12 repelling beads joined by 21 springs

Classical beads a to l move in three dimensions. Each of the springs ab, af, aj, bc, bi, bk, cd, cl, de, dg, dk, ef, eh, fg, fi, gh, gl, hi, ij, jk, kl has the energy r²/2, and each of the 66 pairs of beads adds 1/r³, r being their distance. Springs can cross. Enclose the lowest energy E₀.

Bounds are rounded outwards (lower ones down, upper ones up), the best c down, and energies in other dimensions up. Unless stated otherwise, gaps come from the printed bounds.

For any w > 0, 1/r³ ≥ m(w) − wr²/2 with m = (5/2)(w/3)^(3/5), and equality at w = 3/r⁵. Giving each pair a weight w leaves Σ m(w) plus a quadratic form in the positions, with the matrix Ω = L − L(w), where L is the springs' graph Laplacian and L(w) that of the weights. So Ω ⪰ 0 proves E₀ ≥ Σ m(w).

Equal weights. The degrees are 3, 4, 3, 4, 3, 4, 4, 3, 4, 3, 4, 3, and det(λ − L) = λ(λ − 3)²(λ − 4)³(λ² − 7λ + 8)²(λ² − 10λ + 20). Its lowest nonzero root, 1.4384, must cover the eigenvalue 12w of L(w), so w = 0.1198 (rounded down) and E₀ ≥ 23.89.

Paths. There are 21, 30, 15 pairs at graph distances D = 1, 2, 3. Try w = c/D⁵. By Cauchy–Schwarz a pair's r² is at most D times the sum of r² along a shortest path, so it loads each spring there by c/D⁴, shared equally among such paths. The loads, divided by c, are
bi dk fg: 1 + (11/3)/16 + (359/140)/81 = 1.2608
af bc de gl hi jk: 1 + (10/3)/16 + (177/70)/81 = 1.2396
ab cd ef gh ij kl: 1 + (8/3)/16 + (139/70)/81 = 1.1912
bk dg fi: 1 + (8/3)/16 + (55/28)/81 = 1.1909
aj cl eh: 1 + (5/3)/16 + (101/70)/81 = 1.122
Loads up to 1 keep Ω ⪰ 0, so c ≈ 0.7931. The unrounded c gives m ≈ 1.1253, 0.1407, 0.0417 and E₀ ≥ 28.47. Testing Ω directly allows c = 0.8745, for 30.19.

Free weights. E is convex in the Gram matrix of the beads, so its minimum in 11 dimensions is easy to find, and its unrounded distances give the best w, here rounded down.
pairs | D | r | w | m | r in 3D
ab cd ef gh ij kl | 1 | 1.366 | 0.629 | 0.9792 | 1.26
af bc de gl hi jk | 1 | 1.392 | 0.574 | 0.9269 | 1.44
aj cl eh | 1 | 1.333 | 0.712 | 1.0548 | 1.39
bi dk fg | 1 | 1.435 | 0.493 | 0.8460 | 1.73
bk dg fi | 1 | 1.355 | 0.656 | 1.0042 | 1.21
ac ae ce hj hl jl | 2 | 2.457 | 0.0334 | 0.1682 | 2.67
ag bh ci dj ek fl | 2 | 2.385 | 0.0388 | 0.1841 | 2.71
ai bj ck dl eg fh | 2 | 1.586 | 0.298 | 0.6255 | 1.51
ak bl cg dh ei fj | 2 | 1.921 | 0.114 | 0.3514 | 2.11
bd bf df gi gk ik | 2 | 1.853 | 0.137 | 0.3924 | 1.65
ad be cf gj hk il | 3 | 2.403 | 0.0374 | 0.1800 | 2.49
ah cj el | 3 | 2.641 | 0.0233 | 0.1355 | 2.69
al ch ej | 3 | 2.623 | 0.0241 | 0.1383 | 3.17
bg di fk | 3 | 2.115 | 0.0708 | 0.2641 | 2.14
Ω has the diagonal 0.483, 0.815, 0.483, 0.815, 0.483, 0.815, 0.815, 0.483, 0.815, 0.483, 0.815, 0.483, and exact elimination finds only the positive pivots 0.483, 0.530, 0.178, 0.413, 0.161, 0.09, 0.04, 0.01, 0.008, 0.01, 0.006. So E₀ ≥ 33.17. Weights of 14 digits (0.01 s) give 33.20, and with the best of 150 descents in 3D,
33.20 ≤ E₀ ≤ 34.24.

Relative to the upper bound, the gap is 30% with equal weights, 17% with paths, 12% with the best c and 3.0% with free weights. The relaxed optimum spans 5 dimensions (numerically), with Σx² = 7.77, 7.77, 2.53, 1.70, 1.70 along its principal axes. The trial has Σx² = 9.84, 9.84, 4.28. Of the gap, from unrounded values, 18.5% is the quadratic form Ω, and the tangents lose 81.5%, led by the rows of bi (24.2%), bk (12.5%) and ab (11.3%). The best energies found in 1D (87.87) and in 2D (39.94) obey the same bound.